Ground state of 3 logarithmic charges on the real line beside 1 fixed charge

3 classical unit charges move on the real line, with the pair energy −ln|x − x′|. Each also has the energy U(x) = x²/2 − 3x − ln|x|, from a displaced harmonic trap and a charge 1 fixed at 0. Find the lowest energy E₀, and how many charges lie on each side of 0.

Bounds, including the cost of any other n, are rounded outwards (lower ones down, upper ones up). Gaps come from the printed bounds.

With the order fixed, and the number n of charges left of 0, every term is convex, so the energy lies above its tangent plane and a stationary point is that sector's minimum. Following Stieltjes, let y = Π(x − x_i). The force on x_i from the other mobile charges is y″/(2y′), and must equal U′ = x − 3 − 1/x. So xy″ + (−2x² + 6x + 2)y′ vanishes at all 3 zeros of y, and is a multiple of y. The leading power fixes the factor as −6x + λ, with λ still free.

Moving −6xy to the left leaves a tridiagonal eigenvalue problem for λ:
1 ↦ 6x
x ↦ 4x² + 6x + 2
x² ↦ 2x³ + 12x² + 6x
x³ ↦ 18x³ + 12x²
The leading minors of λ minus this matrix, by the three-term recursion, are
λ
λ² − 6λ − 12
λ³ − 18λ² + 36λ + 144
λ⁴ − 36λ³ + 336λ² − 360λ − 2304

The last has 4 real roots. Each gives a y with a different n, as isolating its zeros in interval arithmetic shows, so every sector is covered. Σx and E use the unrounded zeros.
λ | Σx | zeros | n | E, at least
−1.97 | 9.985 | 2.166, 3.32, 4.499 | 0 | −16.609280
4.489 | 6.756 | −0.354, 2.895, 4.214 | 1 | −11.5702
12.299 | 2.851 | −0.694, −0.201, 3.746 | 2 | −2.7831
21.183 | −1.591 | −1, −0.457, −0.135 | 3 | 10.0639
Each sector attains its E, so −16.609280 ≤ E₀ ≤ −16.609279, with n = 0. Any other n costs at least 5.0 more. For n = 0, y ≈ x³ − 9.985x² + 31.87x − 32.36.

Cluster bounds, for comparison. Averaging over all subsets of m charges, E is 6/(m(m − 1)) times the mean energy of a subset in the weaker field tU, with t = (m − 1)/2. The same equation gives a subset's minimum. The last column is the gap per pair, relative to the unit coupling.
m | t | best positions | minimum | factor | lower bound | gap
2 | 1/2 | 2.373, 4.282 | −5.79670 | 3 | −17.391 | 26%